Solvable potentials from below for a Coulomb-plus-cubic potential in four dimensions

(a) A particle in four dimensions has H = −∇² + V with V = 2r³ − 4/r (ħ²/2m = 1). E₀ < E₁ < … are its levels with angular momentum ℓ = 1. Bound the first levels from below, each by its own solvable potential, and enclose the spacing E₁ − E₀.
(b) As in (a), with V = 2r³ − 10/r.

Bounds are rounded outwards (lower ones down, upper ones up). Percentages and bounds on E₁ − E₀ come from the rounded numbers as printed.

(a) Writing ψ = rYf(r), with Y a spherical harmonic, makes f a radial function in 6 dimensions, with ∇²f = f″ + 5f′/r and weight r⁵.

By the min–max principle, V ≥ V₀ + C everywhere puts each level at least C above the matching level of V₀. The best V₀ can differ for each n.

Level n = 0. The Coulomb potential V₀ = −10/r has levels eₙ = −100/(2n + 5)². Since
  r(V − V₀ − 8) = 2r⁴ − 8r + 6 = (r − 1)²(2r² + 4r + 6) ≥ 0
min–max gives E₀ ≥ −4 + 8 = 4.

Level n = 1. The Coulomb potential V₀ = −20/r has levels eₙ = −400/(2n + 5)². Since
  r(V − V₀ − 133/8) = 2r⁴ − 133r/8 + 16 = (r − 5/4)²(2r² + 5r + 43/8) + 4(r − 11/8)² + 5/128 ≥ 0
min–max gives E₁ ≥ −400/49 + 133/8 = 3317/392.

Level n = 2. The isotonic potential V₀ = 49r²/9 − 23/(36r²) has levels eₙ = (7/3)(4n + 17/3). Since
  r²(V − V₀ + 97/12) = 2r⁵ − 49r⁴/9 + 97r²/12 − 4r + 23/36 = (r − 17/10)²[2r(r − 1/3)² + (121/45)(r − 57/220)² + 7/2000] + 91r/9000 + 3013/28125 ≥ 0
min–max gives E₂ ≥ 287/9 − 97/12 = 857/36.

Upper bounds. The eigenvalues of H on any two-dimensional subspace, its Ritz values, lie above E₀ and E₁ in turn. Take φ = r⁴ e^(−6r) and the orthogonal χ = (r − 7/6)φ. Matrix elements are taken as (g, Hh) = ∫(g′h′ + Vgh). Averaging over the normalized φ², ⟨rⁿ⁺¹⟩/⟨rⁿ⟩ = (n + 14)/12, so ⟨1/r²⟩ = 12/13, ⟨1/r⟩ = 12/13, ⟨r⟩ = 7/6, ⟨r²⟩ = 35/24, ⟨r³⟩ = 35/18, ⟨r⁴⟩ = 595/216 and ⟨r⁵⟩ = 595/144. Then
  (φ, Hφ) = ⟨2r³ + 36 − 52/r + 16/r²⟩ = 35/9 + 36 − 48 + 192/13 = 779/117
  (φ, Hχ) = ⟨2r⁴ − 7r³/3 + 36r − 100 + 242/(3r) − 56/(3r²)⟩ = 595/108 − 245/54 + 42 − 100 + 968/13 − 224/13 = 95/468
  (χ, Hχ) = ⟨2r⁵ − 14r⁴/3 + 49r³/18 + 36r² − 148r + 628/3 − 1057/(9r) + 196/(9r²)⟩ = 595/72 − 4165/324 + 1715/324 + 105/2 − 518/3 + 628/3 − 4228/39 + 784/39 = 13151/8424
  ‖χ‖² = ⟨r² − 7r/3 + 49/36⟩ = 35/24 − 49/18 + 49/36 = 7/72
The Ritz values solve (E − 779/117)(E − 13151/819) = 9025/21294, so E₀ ≤ 9302/819 − √((1283/273)² + 9025/21294) < 6.7 and E₁ ≤ 9302/819 + √((1283/273)² + 9025/21294) < 16.2.

So 4.0 ≤ E₀ ≤ 6.7 and 8.4 ≤ E₁ ≤ 16.2, which gives 1.7 ≤ E₁ − E₀ ≤ 12.2. Numerically (not certified) the levels are 6.19, 15.25 and 25.00, so the lower bounds 4.0, 8.4 and 23.8 miss by 24%, 76% and 13% of the first spacing.

(b) Level n = 0. The isotonic potential V₀ = 49r²/9 − 64/(25r²) has levels eₙ = (7/3)(4n + 22/5). Since
  r²(V − V₀ + 89/8) = 2r⁵ − 49r⁴/9 + 89r²/8 − 10r + 64/25 = (r − 3/2)²[(r − 2/3)²(2r + 32/225) + (153/50)(r − 16/27)²] + r⁴/50 + 23r³/675 ≥ 0
min–max gives E₀ ≥ 154/15 − 89/8 = −103/120.

Level n = 1. The isotonic potential V₀ = 9409r²/1600 − 3591/(1600r²) has levels eₙ = (97/40)(4n + 93/20). Since
  r²(V − V₀ + 37/3) = 2r⁵ − 9409r⁴/1600 + 37r²/3 − 10r + 3591/1600 = (r − 1/2)²[(r − 5/3)²(2r + 3773/4800) + 2(r − 11/6)² + 83r/4800 + 2971/172800] + 173r/9600 + 1049/76800 ≥ 0
min–max gives E₁ ≥ 16781/800 − 37/3 = 20743/2400.

Level n = 2. The Coulomb potential V₀ = −30/r has levels eₙ = −900/(2n + 5)². Since
  r(V − V₀ − 296/15) = 2r⁴ − 296r/15 + 20 = 2(r² − 11/6)² + (22/3)(r − 74/55)² + 13/4950 ≥ 0
min–max gives E₂ ≥ −100/9 + 296/15 = 388/45.

Upper bounds. Take φ = r² e^(−5r) and the orthogonal χ = (r − 1)φ. Averaging over the normalized φ², ⟨rⁿ⁺¹⟩/⟨rⁿ⟩ = (n + 10)/10, so ⟨1/r²⟩ = 25/18, ⟨1/r⟩ = 10/9, ⟨r⟩ = 1, ⟨r²⟩ = 11/10, ⟨r³⟩ = 33/25, ⟨r⁴⟩ = 429/250 and ⟨r⁵⟩ = 3003/1250. Then
  (φ, Hφ) = ⟨2r³ + 25 − 30/r + 4/r²⟩ = 66/25 + 25 − 100/3 + 50/9 = −31/225
  (φ, Hχ) = ⟨2r⁴ − 2r³ + 25r − 60 + 36/r − 4/r²⟩ = 429/125 − 66/25 + 25 − 60 + 40 − 50/9 = 266/1125
  (χ, Hχ) = ⟨2r⁵ − 4r⁴ + 2r³ + 25r² − 90r + 104 − 42/r + 4/r²⟩ = 3003/625 − 858/125 + 66/25 + 55/2 − 90 + 104 − 140/3 + 50/9 = 10909/11250
  ‖χ‖² = ⟨r² − 2r + 1⟩ = 11/10 − 2 + 1 = 1/10
The Ritz values solve (E + 31/225)(E − 10909/1125) = 141512/253125, so E₀ ≤ 5377/1125 − √((1844/375)² + 141512/253125) < −0.19 and E₁ ≤ 5377/1125 + √((1844/375)² + 141512/253125) < 9.76.

So −0.86 ≤ E₀ ≤ −0.19 and 8.64 ≤ E₁ ≤ 9.76, which gives 8.83 ≤ E₁ − E₀ ≤ 10.62. Numerically (not certified) the levels are −0.459, 9.159 and 19.237, so the lower bounds −0.86, 8.64 and 8.62 miss by 4.2%, 5.4% and 110% of the first spacing.